17 + 10 unequal charges on the sphere S² with the Coulomb repulsion 1/r

27 classical particles lie on the unit sphere in ℝ³: 17 of kind A with charge q = 1 and 10 of kind B with charge q = 2. A pair at chord distance r has the energy qq′ times 1/r. Enclose the lowest total energy E₀.

Bounds are rounded outwards (lower ones down, upper ones up). Unless stated otherwise, gaps come from the printed bounds, and shares of the gap are rounded so that they add up.

With t = x·y = 1 − r²/2, two unit charges have f(t) = 1/(2 − 2t)^(1/2). The zonal polynomials of S² are P₁ = t, P₂ = (3t² − 1)/2, P₃ = (5t³ − 3t)/2, P₄ = (35t⁴ − 30t² + 3)/8, … By the addition theorem, Σ_ij z_i z_j P_k(t_ij) ≥ 0 for any weights z.

First take z = q. Then any h = Σ c_k P_k ≤ f with c₁, c₂, … ≥ 0 gives E₀ ≥ [1369c₀ − 57h(1)]/2, as Σq = 37 and Σq² = 57. That is the Delsarte–Yudin problem for M = 1369/57 ≈ 24.018 equal particles. If their low multipoles vanished, a particle's partners would have Σ t^j = M⟨t^j⟩ − 1, with the uniform average ⟨t^j⟩, that is −1, 7.0058, −1, 3.8035, −1, 2.4311, … The best h of degree m touches f at the nodes t of their Gauss or Radau rule, with weights w, and proves 28.5 Σ w f. The table skips some m, and uses the unrounded t and w.
m | t (w) | f(t) | lower bound
1 | −0.043 (23.02) | 0.6922 | 454.1
2 | −1 (5.72), 0.273 (17.3) | 0.5000, 0.8292 | 490.2
3 | −0.600 (11.37), 0.500 (11.65) | 0.5590, 1.000 | 513.0
4 | −1 (2.5), −0.333 (11.58), 0.600 (8.93) | 0.5000, 0.6124, 1.118 | 522.5
5 | −0.792 (6.15), −0.075 (9.95), 0.668 (6.92) | 0.5282, 0.6818, 1.227 | 527.94
7 | −0.891 (3.31), −0.465 (6.63), 0.146 (7.56), 0.710 (5.52) | 0.5142, 0.5843, 0.7652, 1.314 | 530.52

A single h touches f at the same t for all pairs, whatever their charges. Instead give pairs of the kinds a and b their own h_ab = c_ab + Σ G_k[a, b] P_k ≤ f. If the matrices G_k are positive semidefinite, each multipole term T_k = ½ Σ_ij q_i q_j G_k[a_i, a_j] P_k(t_ij) is nonnegative, and E is a constant plus Σ_pairs qq′(f − h_ab) + Σ T_k. A certificate of degree 4, checked in interval arithmetic, is
h_AA = 0.85169 + 0.6084 P₁ + 0.3871 P₂ + 0.223 P₃ + 0.0926 P₄
h_AB = 0.84845 + 0.5846 P₁ + 0.3557 P₂ + 0.1878 P₃ + 0.0682 P₄
h_BB = 0.84312 + 0.5618 P₁ + 0.3269 P₂ + 0.1586 P₃ + 0.0503 P₄
The G_k pass an exact positivity test, with determinants 4.2×10⁻⁵, 2.1×10⁻⁵, 9.9×10⁻⁵, 6.5×10⁻⁶. The constant is qq′c_ab for each pair, less ½q² Σ_k G_k[a, a] for each particle:
E₀ ≥ 136 × 0.85169 + 340 × 0.84845 + 180 × 0.84312 − 8.5 × 1.3111 − 20 × 1.0976 = 522.96809.

Semidefinite programs give the best certificates. The middle columns are the dual optimum's nearest shell with at least 0.05 partners, as t (partners), and are uncertified.
degree | A around A | A around B | B around B | lower bound | seconds
1 | −0.013 (16) | −0.041 (17) | −0.07 (9) | 454.1 | 0.07
2 | 0.315 (12.58) | 0.275 (12.26) | 0.234 (7.05) | 490.4 | 0.1
4 | 0.658 (7.23) | 0.602 (5.53) | 0.542 (4.23) | 523.01 | 0.2
6 | 0.774 (4.34) | 0.7 (3.82) | 0.615 (3.09) | 531.01 | 0.3
9 | 0.803 (2.28) | 0.723 (4.96) | 0.618 (1.66) | 532.261 | 0.4
15 | 0.801 (2.01) | 0.727 (5.21) | 0.634 (1.18) | 532.360 | 0.7
24 | 0.801 (2.01) | 0.727 (5.2) | 0.633 (1.19) | 532.361 | 1.5

The best of 800 numerical descents (point group C1) has its nearest pairs in these ranges (up to four in a row).
pairs | t (partners) | energy of all such pairs
A around A | 0.84 to 0.73 (2.82), 0.58 to 0.56 (0.24), 0.5 to 0.17 (3.65), 0.11 to −0.03 (2) | 115.6114
A around B | 0.76 to 0.66 (3.9), 0.58 (0.1), 0.38 to 0.12 (4), 0.03 to −0.69 (6.6) | 277.9846
B around B | 0.65 to 0.62 (2.2), 0.21 to 0.07 (2.4), −0.16 to −0.22 (1), −0.31 (0.2) | 138.9594
So 532.361 ≤ E₀ ≤ 532.556. Relative to the correlation energy (the 123.4 saved over random positions), the gap is 1.6% with a single h of degree 7, and with matrices 64% at degree 1, 34% at 2, 7.7% at 4, 1.3% at 6, 0.24% at 9, 0.16% at 15 and 0.16% at 24.

From unrounded values, the last gap comes from f − h on AA pairs (22%), f − h on AB pairs (17%), T₉ (7%), T₁ (7%) and other terms, each no larger (47% in all). In the degree-24 certificate, the top eigenvectors of G₁, G₂, …, times the charges, weight a B 1.87, 1.74, 1.58, 1.38, 1.13, 0.83, 0.44, −0.1 times as much as an A, against the charge ratio 2.